Consistent marginals for a spin-½ Heisenberg strip with two sites, one pentagon and one hexagon per cell

Each cell n ∈ ℤ has spins aₙ and bₙ of length ½ (ħ = 1), and

H = Σₙ [aₙ·aₙ₊₁ + aₙ·bₙ₊₁ + bₙ·aₙ₊₂].

Bound the ground-state energy per cell, e, by requiring a cluster's density matrix to look translation invariant.

Gaps and percentages come from the printed, rounded numbers, unless stated otherwise.

On the consecutive sites a₁, b₁, a₂, b₂, a₃ (written a₁…a₃), sharing each term equally among its copies gives

K = (1/2) (a₁·a₂ + a₂·a₃) + a₁·b₂ + b₁·a₃,

whose translates add up to H. The sectors of K begin at −1.61081 for total spin ½ (5 multiplets), −0.5 for 3/2 (4) and 0.75 for 5/2 (1). The lowest is a root of 16λ³ + 28λ² − 2λ − 9. So e ≥ −1.6109 (bounds are verified and rounded outwards). Averaged over translations, the true state has the same reduced density matrix (marginal) on a₁b₁a₂ and a₂b₂a₃, and minimizing ⟨K⟩ under that condition raises the bound to −1.5454. To see what matters, each row below requires one more operator to have the same mean on all its copies in the cluster. Each was picked for its gain and simplicity, from up to 13 tried at that step.

operator | copies' means in the previous optimal density matrix | e ≥ | part of the full gain so far
aₙ·bₙ | −0.05, 0.17 | −1.5688 | 64%
aₙ·aₙ₊₁ | −0.04, −0.24 | −1.5454 | 100%

The multipliers of these conditions add terms that cancel between translates. Rounded, they give the certificate

K′ = 0.7 a₁·a₂ + 0.3 a₂·a₃ + a₁·b₂ + b₁·a₃ − 0.6 a₁·b₁ + 0.6 a₂·b₂.

The sectors of K′ begin at −1.5473 for total spin ½, −0.502 for 3/2 and 0.75 for 5/2. So e ≥ −1.5473. The last row's −1.5454 uses the multipliers before rounding, in a separate certificate.

On b₁…b₄, equal shares give −1.353, and equal marginals on b₁…b₃ and b₂…b₄ give −1.099.

operator | copies' means in the previous optimal density matrix | e ≥ | part of the full gain so far | lost if only this row is dropped (from unrounded values)
aₙ·bₙ₊₁ | −0.69, −0.45 | −1.299 | 21% | 53%
bₙ·aₙ₊₂ | −0.29, −0.71 | −1.175 | 70% | 58%
aₙ·bₙ | −0.35, 0.23, 0.23 | −1.125 | 90% | 9%
bₙ·aₙ₊₁ | 0.18, 0.04, 0.05 | −1.104 | 98% | 9%
(aₙ·bₙ₊₁)(bₙ·aₙ₊₁) | −0.069, −0.048 | −1.103 | 98% | 0.5%

Rounded, the multipliers of these conditions give

K″ = 0.5 a₂·a₃ + 0.5 a₃·a₄ + 0.05 a₂·b₃ + 0.95 a₃·b₄ + b₁·a₃ − 0.1 a₂·b₂ − 0.1 a₃·b₃ + 0.2 a₄·b₄ + 0.2 b₁·a₂ − 0.2 b₂·a₃ − 0.1 (a₂·b₃)(b₂·a₃) + 0.1 (a₃·b₄)(b₃·a₄).

The sectors of K″ begin at −1.11401 for total spin ½, −1.099 for 3/2, −1.048 for 5/2 and 0.75 for 7/2. So e ≥ −1.115. The last row's −1.103 uses the multipliers before rounding, and the full −1.099 uses all the conditions, in separate certificates.

Matrix-product states of bond dimension χ give e ≤ −0.749 (χ = 2), −0.891 (χ = 4), −0.968 (χ = 8), −0.981 (χ = 16) and −0.990 (χ = 32). The best product state found has −0.644, so the correlation energy is about 0.346. The table's three lower bounds impose no condition, equal means for the terms of H, and equal marginals. The gap from the third to −0.990 is given relative to the correlation energy.

best cluster tried of each length | states | no condition | terms of H | marginals | gap | time
a₁…a₃ | 32 | −1.6109 | −1.6109 | −1.5454 | 161% | 0.05 s
a₁…b₃ | 64 | −1.593 | −1.573 | −1.5454 | 161% | 0.08 s
b₁…b₄ | 128 | −1.353 | −1.175 | −1.099 | 32% | 0.05 s
a₁…b₄ | 256 | −1.218 | −1.130 | −1.092 | 29% | 0.1 s
b₁…b₅ | 512 | −1.123 | −1.122 | −1.083 | 27% | 0.1 s
a₁…b₅ | 1024 | −1.164 | −1.104 | −1.081 | 26% | 0.7 s
a₁…a₆ | 2048 | −1.179 | −1.098 | −1.081 | 26% | 6 s

Hence −1.081 ≤ e ≤ −0.990. The lower bound comes from the marginals on a₁…b₅, by a separate certificate that is not printed. On a₁…a₆, operators outside H close 16% of the gap left at −1.098.

uncertified mean | optimum on 5 spins | on 11 | trial state
aₙ·aₙ₊₁ | −0.088 | −0.145 | −0.177
aₙ·bₙ₊₁ | −0.729 | −0.468 | −0.406
bₙ·aₙ₊₂ | −0.729 | −0.468 | −0.406
aₙ·bₙ | 0.077 | 0.095 | 0.091

The optimum has entropy 1.00 bits on a₁…a₃ but 2.91 on a₁b₁a₂, a drop that no translation-invariant state can have. On a₁…a₆ the drop is 1.9 bits.